Eight pairs in 16 random-matrix levels, with repulsive pairing

A grain has 16 twofold levels at ε₁, …, ε₁₆ = 0, 0.5, 2.1, 3.1, 4, 4.9, 6, 7.7, 8.4, 9.3, 9.7, 10.6, 11.6, 13.3, 13.6, 15. With b_i† creating a pair in level i and n_i = b_i†b_i = 0 or 1, H = Σ 2ε_i n_i − Σ G_ij b_i†b_j, where G_ij = −1 for all i and j. Bound the lowest energy E of 16 electrons that are all paired (12,870 states).

After allowing for any numerical error, bounds are rounded outwards (lower ones down, upper ones up). Gaps come from the printed numbers.

The best single filling of eight levels gives E ≤ 56.6 + 8 = 64.6. Second-order perturbation theory lowers that by 1²/1.4 + 1²/3.2 + 1²/4 + 1²/4.8 + … (64 terms) ≈ 5.692, to 58.908, which the bounds below show to be under E. ⟨H⟩ is linear in the positive matrix P_ij = ⟨b_i†b_j⟩ of trace 8, and a single pair's energies are ≥ 0.28, 1.55, 4.62, 6.66, …, so E ≥ 8·0.28 = 2.24. Yang's cap of 8·9/16 = 9/2 on P's eigenvalues gives E ≥ (9/2)·0.28 + (7/2)·1.55 ≥ 6.68.

Projected BCS gives E ≤ 62.238 and diagonalization gives E ≤ 62.071, a gain of 2.529 on the single filling, and gaps are shares of that. Minimizing ⟨H⟩ under more and more conditions that every state obeys (⪰ 0 marks a Gram matrix) gives lower bounds:
(1) P ⪰ 0, ⟨n_i⟩ ≤ 1 and Σ⟨n_i⟩ = 8 (136 moments, 50 ms): E ≥ 56.599, gap 216%. This optimum has |P(7,8)| = 0.23, above √((1 − ⟨n₇⟩)(1 − ⟨n₈⟩)) = √((1 − 1.00)(1 − 1.00)), which (2) forbids.
(2) Holes, ⟨b_i b_j†⟩ ⪰ 0 (136 moments, 50 ms): E ≥ 62.042, gap 1.1%.
(3) Positive density matrices for all 120 sets of two levels (256 moments, 0.4 s): E ≥ 62.042, no gain to these digits.
(4) ⟨n_i n_j⟩ ⪰ 0 and Σ_j ⟨n_i n_j⟩ = 8⟨n_i⟩ (256 moments, 0.5 s): E ≥ 62.042, no gain to these digits. This optimum violates (5), with the eigenvalue −0.019 at k = 9.
(5) The 32 matrices ⟨m b_i†b_j + (1 − m) b_j b_i†⟩ ⪰ 0, with m = n_k or 1 − n_k and i, j ≠ k (256 moments, 0.7 s): E ≥ 62.042, no gain to these digits.
(6) Both halves of (5) separately, with Σ_(k≠i,j) ⟨n_k b_i†b_j⟩ = 7 P_ij for i ≠ j (1,936 moments, 5 s): E ≥ 62.053, gap 0.71%.
At (5), dropping (2) gives 61.913, (3) gives 62.042 and (4) gives 62.042.

Some of the moments at some of these optima (uncertified), beside the trial states':
optimum | (1) | (2) | (4) | (6) | projected BCS | diagonalization
⟨n₁⟩ | 1.00 | 0.99 | 0.99 | 0.99 | 0.99 | 0.99
⟨n₅⟩ | 1.00 | 0.99 | 0.99 | 0.99 | 0.99 | 0.99
⟨n₆⟩ | 1.00 | 0.98 | 0.98 | 0.98 | 0.99 | 0.98
⟨n₇⟩ | 1.00 | 0.98 | 0.98 | 0.98 | 0.98 | 0.98
⟨n₈⟩ | 1.00 | 0.93 | 0.93 | 0.93 | 0.97 | 0.93
⟨n₉⟩ | 0.00 | 0.06 | 0.06 | 0.06 | 0.02 | 0.07
⟨n₁₀⟩ | 0.00 | 0.02 | 0.02 | 0.03 | 0.02 | 0.02
⟨n₁₁⟩ | 0.00 | 0.02 | 0.02 | 0.02 | 0.02 | 0.02
⟨n₁₂⟩ | 0.00 | 0.01 | 0.01 | 0.01 | 0.01 | 0.01
⟨n₁₆⟩ | 0.00 | 0.01 | 0.01 | 0.01 | 0.01 | 0.01
P(8,1) | −0.17 | 0.02 | 0.02 | 0.02 | 0.01 | 0.01
P(8,7) | −0.23 | 0.04 | 0.04 | 0.04 | 0.02 | 0.03
P(8,9) | 0.00 | −0.22 | −0.22 | −0.21 | −0.08 | −0.22
P(8,10) | 0.00 | −0.10 | −0.10 | −0.10 | −0.07 | −0.10
P(8,16) | 0.00 | −0.03 | −0.03 | −0.03 | −0.04 | −0.03
P's top eigenvalue | 1.26 | 1.21 | 1.21 | 1.21 | 1.16 | 1.20

In all, E is 62.053 to 62.071, with the lower bound from step (6), whose own certificate isn't printed. Other sectors are bounded by separate runs of step (6) and of the trial states. A single electron added to level 9 blocks it and brings ε = 8.4, for an energy of 70.830 to 70.845, while 8 pairs have 62.053 to 62.071 and 9 have 79.843 to 79.864. The first minus the mean of the other two, an odd–even difference, is −0.138 to −0.103, so this odd state lies below the paired states' mean.